Boundary terms in a cluster bound for the t–J model on a chain with triangles, four-rings and four sites per cell at n = 3/4

Spin-½ electrons move on an infinite one-dimensional lattice with sites A, B, C and D in each cell, and the operators c are projected so that no site is doubly occupied. Each cell's bonds, with the far end's cell offset in brackets, are of five types:
  α: A–B
  β: B–C, B–D
  γ: C–D
  δ: A–C(1), D–A(1)
  ζ: D–C(1)
Coordination numbers are 3 for A and B, and 4 for C and D.

  H = Σ_bonds [−t T_ij + J(S_i·S_j − (1/4) n_i n_j)],

with T_ij = Σ_σ (c†_iσ c_jσ + h.c.), n_i = n_i↑ + n_i↓ and S_i the spin at i. Here t = 1 and J = 0.4. There are n = 3/4 electrons per site, or 3 per cell, and e is the ground-state energy per site.

Take the cluster A0 D0 A1 B1 C1 D1 C2, with sites numbered 1 to 7 in that order. Sites are named by position, so B1 is site B of cell 1. Which equalities between the means of equivalent operators raise its lower bound on e most, once the weights of H's own terms are optimized?

Bounds are rounded outwards (lower ones down, upper ones up). Gaps and percentages come from the printed numbers.

Averaging a ground state over the lattice's symmetries keeps its energy and gives equivalent terms equal means. The equivalent sites are C ~ D. So if a cluster operator h has the same total coefficient, for each type of term, as one cell of H − μ Σ n_i, then 4e − 3μ = ⟨h⟩, which is at least the lowest level λ of h over all sectors of particle number and Sᶻ. Each bound has its own best μ, and a cluster's means refer to a mixture of the lowest states of h with the right density. The cluster has the bonds α 34, β 45 46, γ 56, δ 15 23 37, ζ 25 67. Equal weights give
  h = −(T_34 + T_45 + T_46 + T_56) − (2/3)(T_15 + T_23 + T_37) − 0.5(T_25 + T_67) + 0.4(S_3·S_4 + S_4·S_5 + S_4·S_6 + S_5·S_6) − 0.1(n_3 n_4 + n_4 n_5 + n_4 n_6 + n_5 n_6) + (4/15)(S_1·S_5 + S_2·S_3 + S_3·S_7) − (1/15)(n_1 n_5 + n_2 n_3 + n_3 n_7) + 0.2(S_2·S_5 + S_6·S_7) − 0.05(n_2 n_5 + n_6 n_7) − μ[0.5(n_1 + n_2 + n_3 + n_5 + n_6 + n_7) + n_4],
and e ≥ −0.9388 at μ ≈ 1.25. The largest sector has 210 states. Some of the means that should agree are (uncertified)
  S_4·S_5 −0.214, S_4·S_6 −0.290;
  n_4 n_5 0.403, n_4 n_6 0.429;
  T_15 0.322, T_23 0.424, T_37 0.453;
  S_1·S_5 −0.138, S_2·S_3 −0.168, S_3·S_7 −0.223;
  n_1 n_5 0.556, n_2 n_3 0.507, n_3 n_7 0.486;
  T_25 0.172, T_67 0.190;
  n_1 0.914, n_3 0.658;
  n_2 0.840, n_5 0.634, n_6 0.660, n_7 0.814.
The optimized weights, at μ = 1.44, round to
  h = −T_34 − 1.11 T_45 − 0.89 T_46 − T_56 − 0.83 T_15 − 0.74 T_23 − 0.43 T_37 − 0.69 T_25 − 0.31 T_67 + 0.4 S_3·S_4 + 0.77 S_4·S_5 + 0.03 S_4·S_6 + 0.4 S_5·S_6 + 0.49 S_1·S_5 + 0.18 S_2·S_3 + 0.13 S_3·S_7 + 0.24 S_2·S_5 + 0.16 S_6·S_7 − 0.1 n_3 n_4 + 0.21 n_4 n_5 − 0.41 n_4 n_6 − 0.1 n_5 n_6 − 0.3 n_1 n_5 + 0.02 n_2 n_3 + 0.08 n_3 n_7 − 0.24 n_2 n_5 + 0.14 n_6 n_7 − 0.06 n_1 − 1.38 n_3 − 1.44 n_4 − 0.37 n_2 − 1.21 n_5 − 0.9 n_6 − 0.4 n_7.
With 0, 1, 2, … electrons the lowest levels are about 0.00, −3.62, −6.09, −7.20, −7.66, −7.893, −7.893, −7.53. The proved minimum gives e ≥ [−7.8933 + 1.44 × 3]/4 ≥ −0.8934. A separate certificate, not shown, has less rounded coefficients, and its own minimum over all particle numbers gives −0.8932.

Upper bounds come from trial states. Uncorrelated sites, filled at random, have energy −63/640. A Fermi sea with one fixed spin direction on each site in a doubled cell (a net spin of 0.25 per site, densities that differ by up to 0.23 on equivalent sites) gives e ≤ −0.6211. Matrix-product states of bond dimension 16, 40 and 100 give e ≤ −0.8167, −0.8244 and −0.8261. A gap is the distance from a lower bound to −0.8261, relative to the energy −63/640 + 0.8261 ≈ 0.7277 gained over the uncorrelated sites.

If operators F and G are equivalent in the lattice, a multiple of F − G may be added to h, and the best one forces ⟨F⟩ = ⟨G⟩. We write S_ij = ½ c†_i σ c_j + h.c. (σ being the Pauli matrices). For the five types of operator whose means disagree most, among simple ones on up to three orbitals, imposing just the most violated relation gives
  S_3·S_6 − S_1·S_2, with mean 0.155: e ≥ −0.8906;
  n_1 S_3·S_5 − n_3 S_1·S_2, with mean 0.109: e ≥ −0.8909;
  n_7 S_3·S_6 − n_5 S_1·S_2, with mean 0.104: e ≥ −0.8905;
  n_5 T_12 − n_7 T_36, with mean 0.096: e ≥ −0.8921;
  S_6·S_37 − S_2·S_15, with mean 0.089: e ≥ −0.8906.
Each step below makes such trials and keeps the best, reoptimizing all coefficients. An arrow is a translation, and ~ another symmetry.
step | F | G | their sites | ⟨F⟩, ⟨G⟩ before | both after | lower bound | its rise as a share of the starting gap
1 | n_7 S_3·S_6 | n_5 S_1·S_2 | C2 A1 D1 → C1 A0 D0 | 0.040, −0.064 | 0.021 | −0.8905 | 4.0%
2 | n_5 T_12 | n_2 T_35 | C1 A0 D0 ~ D0 A1 C1 | −0.011, −0.102 | −0.091 | −0.8898 | 1.0%
3 | S_3·S_12 | S_1·S_35 | A1 A0 D0 ~ A0 A1 C1 | 0.147, 0.085 | 0.097 | −0.8862 | 5.4%
4 | n_6 T_24 | n_5 T_47 | D1 D0 B1 ~ C1 B1 C2 | 0.123, 0.053 | 0.091 | −0.8858 | 0.6%
5 | n_7 T_35 | n_2 T_36 | C2 A1 C1 ~ D0 A1 D1 | 0.037, −0.013 | 0.021 | −0.8853 | 0.7%
6 | n_5 S_1·S_3 | n_2 S_1·S_3 | C1 A0 A1 ~ D0 A0 A1 | −0.102, −0.135 | −0.111 | −0.8846 | 1.0%
7 | S_2·S_35 | S_5·S_12 | D0 A1 C1 ~ C1 A0 D0 | −0.026, −0.057 | −0.038 | −0.8834 | 1.8%
8 | n_5 S_2·S_6 | n_6 S_5·S_7 | C1 D0 D1 ~ D1 C1 C2 | 0.001, −0.027 | −0.016 | −0.8829 | 0.7%
9 | n_3 T_57 | n_3 T_26 | A1 C1 C2 ~ A1 D0 D1 | −0.118, −0.176 | −0.132 | −0.8824 | 0.7%

At step 3 the largest mismatch, 0.070 between T_24 and T_47, would have gained 0.0005, against 0.0036 for the one kept.

Optimizing the weights of H's terms imposes 16 relations and gives −0.8932. Whole families add to that:
family | more relations | lower bound | share of that gap closed
+ S_k·S_ij | 34 | −0.8801 | 20%
+ n_k T_ij | 34 | −0.8836 | 14%
+ n_k S_i·S_j | 34 | −0.8860 | 11%
+ S_i·S_j | 4 | −0.8900 | 4.8%
+ n_k n_i n_j | 10 | −0.8911 | 3.1%
+ n_i n_j | 4 | −0.8912 | 3.0%
+ T_ij | 4 | −0.8922 | 1.5%
+ the families on up to two orbitals together | 12 | −0.8872 | 8.9%
+ the families on up to three orbitals together | 124 | −0.8758 | 26%
The single families' largest mismatches at the optimized weights are S_6·S_37 0.032 against S_2·S_15 −0.057; n_5 T_12 −0.013 against n_7 T_36 −0.109; n_1 S_3·S_5 0.021 against n_3 S_1·S_2 −0.088; S_3·S_6 0.047 against S_1·S_2 −0.108; n_3 n_6 n_7 0.358 against n_1 n_2 n_5 0.340; n_3 n_6 0.566 against n_1 n_2 0.549; T_12 0.003 against T_36 −0.066.
The last row took 13 s from a warm start, and the nine chosen relations reach 62% of its gain over their starting point.

The gap 0.0497 of the best bound splits among the terms of H by the difference of their uncertified means:
term | coefficient per site | mean in the bound | in the best trial state | part of the gap
T_ij on α bonds | −0.25 | 0.308 | 0.278 | 0.008
S_i·S_j on α bonds | 0.1 | −0.103 | −0.127 | −0.002
T_ij on β bonds | −0.5 | 0.449 | 0.480 | −0.016
S_i·S_j on β bonds | 0.2 | −0.241 | −0.208 | 0.007
n_i n_j on β bonds | −0.05 | 0.496 | 0.466 | 0.002
T_ij on γ bonds | −0.25 | 0.463 | 0.495 | −0.008
S_i·S_j on γ bonds | 0.1 | −0.114 | −0.206 | −0.009
T_ij on δ bonds | −0.5 | 0.391 | 0.287 | 0.052
S_i·S_j on δ bonds | 0.2 | −0.184 | −0.119 | 0.013
n_i n_j on δ bonds | −0.05 | 0.542 | 0.578 | −0.002
T_ij on ζ bonds | −0.25 | 0.253 | 0.224 | 0.007
S_i·S_j on ζ bonds | 0.1 | −0.021 | −0.038 | −0.002
Three smaller terms, not listed, make up 0.0002.

Result: −0.8758 ≤ e ≤ −0.8261, a gap of 6.8%. The lower bound comes from adding the families on up to three orbitals together, by a separate certificate that is not shown. The best mean-field energy found, −0.6211, is too high by 0.2050 to 0.2547.